Bounds on the magnetization of the t–J model on a chain with pentagons and four sites per cell at n = 1/2

Spin-½ electrons move on an infinite one-dimensional lattice with sites A, B, C and D in each cell, and the operators c are projected so that no site is doubly occupied. Each cell's bonds, with the far end's cell offset in brackets, are of four types:
  α: A–B, C–B(1)
  β: A–D, C–D
  γ: A–C(1)
  δ: B–B(1)
Coordination numbers are 3 for A and C, 4 for B, and 2 for D.

  H = Σ_bonds [−t T_ij + J(S_i·S_j − (1/4) n_i n_j)],

with T_ij = Σ_σ (c†_iσ c_jσ + h.c.), n_i = n_i↑ + n_i↓ and S_i the spin at i. Here t = 1 and J = 0.2. There are n = 1/2 electrons per site, or 2 per cell. Let m be twice the total Sᶻ per site, and e(m) the lowest energy per site at that m. How large can m be in a ground state, with and without a field term −b m?

Bounds are rounded outwards (lower ones down, upper ones up), and the lines' intercepts down. Percentages come from the printed numbers.

Lower bounds come from Anderson's argument. In a symmetry-averaged state equivalent terms have equal means, so one cell of H − μ Σ n_i − 2bSᶻ has the same mean as any cluster operator h with the same total coefficient for each type of term. That mean is at least the lowest level of h over all particle numbers. The equivalent sites are A ~ C. The coefficients are optimized on the sites A0 B0 D0 B1 C1, and then on A0 B0 C0 D0 A1 B1 C1 D1 B2, there with T_ij and S_i·S_j allowed on further pairs, in 3 s a point. Sites are named by position, so B1 is site B of cell 1. Upper bounds are from matrix-product states of bond dimension up to 56. The gap between the two is given relative to the energy 0.762 that the lowest trial state gains over uncorrelated sites, filled at random. These have energy −0.019.

At m = 1/8, with sites numbered from 1 as listed, the coefficients on five sites, at μ = −0.158 and b = 0.126, round to
  h = −2 T_12 − 2 T_13 − T_15 − T_24 + 0.4 S_1·S_2 + 0.4 S_1·S_3 + 0.2 S_1·S_5 + 0.2 S_2·S_4 − 0.1 n_1 n_2 − 0.1 n_1 n_3 − 0.05 n_1 n_5 − 0.05 n_2 n_4 + 0.265 n_1 + 0.051 n_5 + 0.138 n_2 + 0.02 n_4 + 0.158 n_3 − 0.301 Sᶻ_1 − 0.203 Sᶻ_5 − 0.297 Sᶻ_2 + 0.045 Sᶻ_4 − 0.252 Sᶻ_3.
With 0, 1, 2, … electrons the lowest levels are about 0.00, −3.02, −3.759, −3.758, −3.15, −0.42. The proved minimum gives e ≥ [−3.7588 − 0.158 × 2 + 0.126 × 0.5]/4 ≥ −1.003.

At m = 3/8, the coefficients on five sites, at μ = −0.14 and b = 0.14, round to
  h = −2 T_12 − 2 T_13 − T_15 − T_24 + 0.4 S_1·S_2 + 0.4 S_1·S_3 + 0.2 S_1·S_5 + 0.2 S_2·S_4 − 0.1 n_1 n_2 − 0.1 n_1 n_3 − 0.05 n_1 n_5 − 0.05 n_2 n_4 + 0.19 n_1 + 0.09 n_5 + 0.13 n_2 + 0.01 n_4 + 0.14 n_3 − 0.38 Sᶻ_1 − 0.18 Sᶻ_5 − 0.23 Sᶻ_2 − 0.05 Sᶻ_4 − 0.28 Sᶻ_3.
The levels are about 0.00, −3.07, −3.806, −3.807, −3.17, −0.41. The proved minimum gives e ≥ [−3.8075 − 0.14 × 2 + 0.14 × 1.5]/4 ≥ −0.970. A separate certificate, not shown, has less rounded coefficients, and its own minimum over all particle numbers gives −0.969.

The table's other lower bounds, including all those on 9 sites, come from separate certificates that are not shown. Unless stated otherwise, what follows uses the better lower bound in each row. Full polarization is m = 1/2. Each certificate holds at every m, as a line of slope b below e(m).
m | lower bound, 5 sites | lower bound, 9 sites | upper bound | gap | the better bound's line
0 | −1.010 | −0.840 | −0.780 | 7.9% | −0.84
1/8 | −1.003 | −0.840 | −0.780 | 7.9% | −0.841 + 0.005m
1/6 | −0.998 | −0.839 | −0.780 | 7.7% | −0.841 + 0.007m
1/4 | −0.987 | −0.838 | −0.781 | 7.5% | −0.843 + 0.019m
1/3 | −0.975 | −0.835 | −0.780 | 7.2% | −0.86 + 0.074m
3/8 | −0.969 | −0.831 | −0.780 | 6.7% | −0.875 + 0.116m
1/2 | −0.952 | −0.805 | −0.780 | 3.3% | –
At full polarization any large enough b will do, so no line is listed.

Without a field, no line may lie above a trial energy at the ground state's m. Here the state with m = 1/4 reaches −0.781, and the table's lines give no useful limit on m. By convexity and spin reversal e(0) is the minimum, so full polarization costs at most −0.780 + 0.840 = 0.06 per site. These bounds do not show that it costs anything.

Convexity also brackets the field that holds a given m between chords (lower limits under 0.01 are left out):
  m = 1/8: b ≤ (−0.780 + 0.840)/0.375 ≤ 0.16
  m = 1/6: b ≤ (−0.780 + 0.839)/(1/3) ≤ 0.18
  m = 1/4: b ≤ (−0.780 + 0.838)/0.25 ≤ 0.24
  m = 1/3: b ≤ (−0.780 + 0.835)/(1/6) ≤ 0.33
  m = 3/8: b ≤ (−0.780 + 0.831)/0.125 ≤ 0.41